The π population of C1 in phenylborane from energy bounds alone

Phenylborane, C₆H₇B, is the planar ring C(BH₂)–CH–CH–CH–CH–CH, numbered 1 to 6 in that order, with B7 on C1. The ring atoms lie on a circle in the yz plane, with z pointing from its centre to C1 and numbers increasing from +z towards +y, and outside bonds are radial (120° angles within substituents). Its bonds, and their symmetric copies, are C1–C2 = 1.41, C2–C3 = 1.40, C3–C4 = 1.40, C1–B7 = 1.54, B–H = 1.19 and C–H = 1.09 Å. Ĥ is the Coulomb Hamiltonian of 6 π electrons (42 more are frozen) in 7 orbitals: π₁² π₂² π₃² of Hartree–Fock (RHF) in cc-pVDZ, and the 4 virtual π combinations closest to the STO-3G space. Its rounded integrals define a finite-basis problem, not the continuum one. Energies are in mEh, with totals counted from E(RHF) = −255.979 Eh. The Fock levels are π₁ −502, π₂ −344 (34% on C1), π₃ −338 (26% each on C3 and C5), π₄ 153 (48% on B7), π₅ 237 (26% each on C2 and C6), π₆ 311 (39% on B7) and π₇ 476 (24% on C1). Percentages are uncertified weights of orbitals on atoms and, below, of vectors in excitations i → a of the RHF determinant (only the largest are listed).

ψ is the lowest of 260 ¹A₁ states (in C₂v), and A is the π population of C1, the number of electrons in its atomic orbital. Operators are projected on these states. Atomic orbitals are the valence STO-3G functions, projected on the active orbitals and Löwdin-orthogonalized. Enclose ⟨A⟩ in ψ from the concavity of the lowest energy of Ĥ + λA, using a sharp floor under the second level and these trial states, found anew at each λ in fixed orbitals: Ritz vectors in the Hartree–Fock determinant's Krylov spaces. Bounds are rounded outwards. Widths are taken from the printed bounds; other table entries, intermediate steps and diagnostics use unrounded values.

As exceptions, the worked example's bounds on ⟨A⟩, its δ, each λ* and ratios quoted in the text come from the printed numbers. The Ritz bound U is rounded up, and Temple's L down.

Shell by shell, RHF gives 2×0.1649 (π₁) + 2×0.3365 (π₂) ≈ 1.003. A's spectrum lies between A₋ = 0 and A₊ = 2. With ψ as a trial state, the lowest ¹A₁ level of Ĥ + λ(A − 1) obeys E₀(λ) ≤ E₀(0) + λ(⟨A⟩ − 1). So ⟨A⟩ is enclosed by a Ritz bound U ≥ E₀(0) and Temple's L = E − σ²/(β − E) ≤ E₀(±λ), where E and σ are a trial state's mean energy and spread. β is the second level (at λ = 0, 82% π₂ → π₄) rounded down, and is proved by an untimed Cholesky factorization after lifting the lowest state. λ is in mEh.

Krylov 4 (4 functions) has U = −64.49. At λ = 50, L = −67.035 − 24.919²/(234 + 67.035) ≈ −69.10, so ⟨A⟩ ≥ 1 + (−69.10 + 64.49)/50 ≈ 0.90. At λ = −50, L = −65.635 − 20.995²/(255 + 65.635) ≈ −67.01, so ⟨A⟩ ≤ 1 + (−64.49 + 67.01)/50 ≈ 1.06.
λ | E | σ | β | L | ⟨A⟩
−200 | −90.88 | 23.6 | 239 | −92.58 | ≤ 1.15
−100 | −70.45 | 20.4 | 256 | −71.73 | ≤ 1.08
−50 | −65.63 | 21.0 | 255 | −67.01 | ≤ 1.06
−20 | −64.51 | 21.8 | 252 | −66.02 | ≤ 1.08
−10 | −64.43 | 22.2 | 250 | −66.00 | ≤ 1.16
0 | −64.49 | 22.6 | 248 | −66.13 | –
10 | −64.71 | 23.0 | 246 | −66.41 | ≥ 0.80
20 | −65.07 | 23.4 | 243 | −66.85 | ≥ 0.88
50 | −67.03 | 24.9 | 234 | −69.10 | ≥ 0.90
100 | −73.25 | 28.0 | 213 | −75.99 | ≥ 0.88
200 | −96.55 | 36.1 | 155 | −101.73 | ≥ 0.81

Summed over excited states, the uncertified curvature −E₀″(0) is χ = 2×0.239²/453 (48% π₂ → π₆) + 2×0.204²/505 (24% π₂ → π₇) + 2×0.373²/571 (41% π₁ → π₆) + 2×0.203²/689 (26% π₁ → π₇) + … ≈ 0.00149. If the uncertainty δ = U − L(0) = 1.64 and χ stayed constant, ±λ would give a width of 2δ/λ + χλ, which is least, 0.14, at λ* = √(3.28/0.00149) ≈ 47. Of the actual 0.16, rounding aside, about 52% comes from curvature, 36% from the errors of L and the rest from the error of U. Upper bounds E cannot replace L: doing so at λ = ±1 would claim [0.9853, 0.9867], and miss the true 0.9842.

For each trial space, trying round λ in a range set by λ*, the excitation gap and A's spread, and with the width in units of 0.0185, the distance from RHF's 1.0027 to the uncertified true 0.9842:
trial | dimension | ms each | δ | λ* | best λ tried | lower | upper | width
RHF | 1 | <0.1 | 200 | 520 | ±200 | A₋ | A₊ | 110
Krylov 2 | 2 | 0.2 | 28 | 190 | 100, −200 | 0.55 | 1.33 | 42
Krylov 4 | 4 | 0.3 | 1.6 | 47 | ±50 | 0.90 | 1.06 | 8.6
Krylov 6 | 6 | 0.4 | 0.081 | 10 | ±10 | 0.968 | 1.000 | 1.7
Krylov 8 | 8 | 0.5 | 0.011 | 3.8 | ±5 | 0.978 | 0.991 | 0.70
Krylov 12 | 12 | 0.7 | 9.2×10⁻⁵ | 0.35 | ±0.5 | 0.9835 | 0.9848 | 0.070

From Krylov 4 to Krylov 12, δ shrinks 17000-fold and the width 120-fold. The RHF value, 1.00274, is first excluded by Krylov 6, and Krylov 12 proves that correlation in this space lowers ⟨A⟩ by 0.0179 to 0.0193. Of the uncertified shift, −0.0185, changes of occupation (chiefly π₁ −0.034, π₂ −0.073, π₃ −0.077, π₄ +0.051 and π₅ +0.076) supply −0.0143. The other −0.0042 is off-diagonal, A_pq times the density matrix, with its largest terms from π₄–π₆ (2×0.121×0.0329 ≈ 0.0080), π₂–π₄ (2×0.169×(−0.0187) ≈ −0.0063) and π₂–π₆ (2×0.242×(−0.00670) ≈ −0.0032).